Bounds from closed walks for the mass-imbalanced Hubbard model on a two-dimensional net with four-rings and four sites per cell at n = 1

Spin-½ electrons move on an infinite two-dimensional lattice with sites A, B, C and D in each cell. Each cell's bonds, with the far end's cell offset in brackets, are of three types:
  α: A–D, B–D, A–D(1,1), D–B(1,1)
  β: C–D, C–D(1,1)
  γ: A–B(1,0), B–A(0,1)
Coordination numbers are 4 for A and B, 2 for C, and 6 for D.

  H = Σ_bonds [−t↑ T↑_ij − t↓ T↓_ij] + Σ_sites U d_i,

with T↑_ij = c†_i↑ c_j↑ + h.c., T↓_ij = c†_i↓ c_j↓ + h.c., n_i = n_i↑ + n_i↓ and d_i = n_i↑ n_i↓. Here t↑ = 1, t↓ = 0.5 and U = 4. There is n = 1 electron per site, with any magnetization, and e is the ground-state energy per site. What do closed walks prove about e and ⟨d⟩?

Bounds are rounded outwards (lower ones down, upper ones up). Gaps come from the printed bounds, as does the percentage after “at least”, which is rounded down.

The Langer–Mattis bound. The lattice is bipartite, so averaging over particle–hole conjugation makes every ⟨n_iσ⟩ = ½. Then b_iσ = (2n_i,−σ − 1)c_iσ has {b, b†} = 1 and ⟨{c, b†}⟩ = 0, so c and b obey Pauli's principle as two orbitals would. Since d = (c†b + b†c)/4 + n_σ/2, H is quadratic in them apart from U/4 per site, and a level ε of the spin-up hopping matrix gives the block [[ε, 2/3], [2/3, 0]] for spin up and 0.5 times that for spin down, with U shared in the ratio of the hoppings. Filling the negative levels gives
  e ≥ 1 − avg √(0.5625ε² + 1),
where avg is the mean over that matrix's spectrum. The Fermi sea of the mean hopping in a staggered magnetic field ±Δ has ⟨d_i⟩ = ¼ − m_i², m_i being its staggered shift of ⟨n_i↑⟩. With |U|m² ≥ 2Δm − Δ²/|U|,
  e ≤ 1 + Δ²/4 − avg √(0.5625ε² + Δ²).

At wave vector k the levels solve ε⁴ − (8 + 8 cos(k₁ + k₂))ε² + (2 cos k₁ + 6 cos k₂ + 6 cos(k₁ + 2k₂) + 2 cos(2k₁ + 3k₂))ε + 6 + 8 cos(k₁ + k₂) + 2 cos(2k₁ + 2k₂) = 0. Let w count the walks of j steps to each site. Then Σw², averaged over the start, is M_2j = avg ε^2j.
  From A (and likewise B), by j:
    1: 1 on B(0,−1), D, B(1,0), D(1,1). Σw² = 4.
    2: 4 on A; 2 on A(−1,−1), D(0,−1), C, A(1,1), B(1,1); 1 on D(−1,−2), C(−1,−1), B, D(1,0), C(1,1), B(2,2). Σw² = 42.
    3: 12 on D, D(1,1); 9 on B(0,−1), B(1,0); 4 on D(−1,−1), D(2,2); 3 on A(−1,−2), B(−1,−2), C(−1,−2), A(0,−1), C(0,−1), A(0,1), A(1,2), B(2,1); 1 on A(−2,−3), C(−2,−3), A(−1,0), A(1,0), C(1,0), A(2,3). Σw² = 560.
    4: 42 on A; 30 on D(0,−1), B(1,1); 28 on A(−1,−1), A(1,1); 24 on C; 20 on 4 sites; 16 on C(−1,−1), C(1,1); 7 on A(−2,−2), A(2,2); 6 on B(0,−2), D(1,2); 5 on 4 sites; 4 on 6 sites; 1 on 4 sites. Σw² = 8190.
  From C, by j:
    1: 1 on D, D(1,1). Σw² = 2.
    2: 2 on A, C, B(1,1); 1 on A(−1,−1), C(−1,−1), B, A(1,1), C(1,1), B(2,2). Σw² = 18.
    3: 9 on D, D(1,1); 3 on D(−1,−1), B(0,−1), A(0,1), B(1,0), A(1,2), D(2,2); 1 on B(−1,−2), A(−1,0), B(2,1), A(2,3). Σw² = 220.
    4: 24 on A, B(1,1); 18 on C; 16 on 4 sites; 12 on C(−1,−1), C(1,1); 6 on D(0,−1), D(1,2); 4 on 8 sites; 3 on C(−2,−2), C(2,2); 1 on 4 sites. Σw² = 3010.
    5: 110 on D, D(1,1); 55 on D(−1,−1), D(2,2); 50 on 4 sites; 25 on 4 sites; 11 on D(−2,−2), D(3,3); 10 on 8 sites; 5 on 12 sites; 1 on 8 sites. Σw² = 44100.
  From D, by j:
    1: 1 on A(−1,−1), C(−1,−1), A, B, C, B(1,1). Σw² = 6.
    2: 6 on D; 3 on D(−1,−1), D(1,1); 2 on B(0,−1), A(0,1); 1 on B(−1,−2), A(−1,0), B(1,0), A(1,2). Σw² = 66.
    3: 12 on A(−1,−1), A, B, B(1,1); 9 on C(−1,−1), C; 4 on A(−2,−2), B(−1,−1), A(1,1), B(2,2); 3 on C(−2,−2), D(−1,−2), D(0,−1), D(0,1), C(1,1), D(1,2); 1 on D(−2,−3), D(−1,0), D(1,0), D(2,3). Σw² = 860.
    4: 66 on D; 44 on D(−1,−1), D(1,1); 30 on B(0,−1), A(0,1); 20 on 4 sites; 11 on D(−2,−2), D(2,2); 6 on 4 sites; 5 on 4 sites; 4 on 8 sites; 1 on 8 sites. Σw² = 12250.
Carried on to j = 6, this gives M_2 = (2 × 4 + 2 + 6)/4 = 4, M_4 = (2 × 42 + 18 + 66)/4 = 42, M_6 = (2 × 560 + 220 + 860)/4 = 550, M_8 = (2 × 8190 + 3010 + 12250)/4 = 7910, M_10 = 120204 and M_12 = 1895586.

In x = ε², the square root has negative even derivatives and positive odd ones. So Gauss's quadrature overestimates its mean, and Radau's, with an extra node at x = 0, underestimates it.
  One Gauss node, at M_2: e ≥ 1 − √(0.5625 × 4 + 1) ≥ −0.8028.
  One Radau node, at M_4/M_2 = 10.5 with weight M_2²/M_4 = 8/21, and Δ = 1.7: 1 + 0.7225 − (13/21) × 1.7 − (8/21)√(0.5625 × 10.5 + 2.89) gives e ≤ −0.4597.
More nodes are zeros of the orthogonal polynomials P_(j+1) = εP_j − a_j P_(j−1), with a_j = 4, 6.5, 109/26, 6936/1417, ≈5.1738, ≈4.3352. Numbers marked ≈ are rounded from exact fractions, which the later steps use. An equation with ≈ has rounded coefficients, and the nodes solve the exact one. Each sum is of weight × square root, and its bound is certified from unrounded values.
  Gauss, to M_6: 13x² − 191x + 218 = 0 at 1.24724 and 13.44507; 0.77432 × 1.30444 + 0.22568 × 2.92624 ≈ 1.67045, so e ≥ −0.6705.
  Radau, to M_8, Δ = 1.6: 109x² − 2135x + 7430 = 0 at 4.52584 and 15.06131; 0.46676 × 1.60000 + 0.38264 × 2.25960 + 0.15060 × 3.32144 ≈ 2.11164, so e ≤ −0.4716.
  Gauss, to M_10: 3468x³ − 85871x² + 500017x − 300886 = 0 at 0.67869, 7.89951 and 16.18276; 0.65659 × 1.17548 + 0.24180 × 2.33313 + 0.10161 × 3.17849 ≈ 1.65893, so e ≥ −0.6590.
  Radau, to M_12, Δ = 1.6: x³ − 29.096x² + 229.09x − 382.27 ≈ 0 at 2.27408, 9.98220 and 16.83990; 0.36082 × 1.60000 + 0.37548 × 1.95938 + 0.18877 × 2.85919 + 0.07493 × 3.46878 ≈ 2.11266, so e ≤ −0.4726.
Walks of 16 steps give −0.6572 ≤ e ≤ −0.4727, and of 24 or 32 steps give −0.6568 ≤ e ≤ −0.4727, in <0.1 s. By Radau's rule the lower formula is at most −0.6567.

Anderson's bound instead spreads one cell of H − μN over equivalent terms of an operator h on the sites B00 A01 C01 D01 B11 D12, numbered from 1, and takes its lowest level over all particle numbers. Sites are named by position, so B10 is site B of cell (1,0). The best weights, at μ = 2, round to
  h = −2(T↓_24 + T↓_26)/2 − (T↓_34 + T↓_36)/2 − (T↓_12 + T↓_25)/2 − 4(T↑_24 + T↑_26)/2 − 2(T↑_34 + T↑_36)/2 − 2(T↑_12 + T↑_25)/2 + 8 d_2 + 4 d_3 + 4(d_4 + d_6)/2 − 4 n_2 − 2 n_3 − 2(n_4 + n_6)/2.
With 0, 1, 2, … electrons the lowest levels are about 0.00, −6.07, −8.73, −10.39, −11.07, −11.261, −11.261, −11.261, −11.07, −10.39, −8.73, −6.07, 0.00. The proved minimum gives e ≥ [−11.2611 + 2 × 4]/4 ≥ −0.8153.
Below, U varies, and the best bounds' gap is relative to |upper bound|.
U | Langer–Mattis | cluster | upper bound | gap
1 | −0.9827 | −1.2820 | −0.9239 | 6.4%
2 | −0.8442 | −1.0965 | −0.7196 | 17%
4 | −0.6568 | −0.8153 | −0.4727 | 39%
8 | −0.4448 | −0.5014 | −0.2665 | 67%
16 | −0.2599 | −0.2668 | −0.1385 | 88%
The cluster is better in no row. At large U the two formulas tend to −4.5/|U| and −2.25/|U|.

At U = 4, a Hartree–Fock state in a doubled cell (local spins up to 0.45, hardly any net spin, densities that differ by up to 0.14 on equivalent sites) improves the upper bound to −0.4908, so at least 9% of the gap between the two 32-step bounds lies on the upper side. Thus −0.6568 ≤ e ≤ −0.4908. The lower bound comes from walks of 32 steps, by a separate certificate that is not shown. Since e is concave in U with slope ⟨d⟩, the chord to U = 16 gives ⟨d⟩ ≥ (−0.2599 + 0.4908)/12 ≥ 0.019, and that to U = 1 gives ⟨d⟩ ≤ (−0.4908 + 0.9827)/3 ≤ 0.164. Uncertified, the lower formula's slope is 0.075, and the best trial state has 0.084.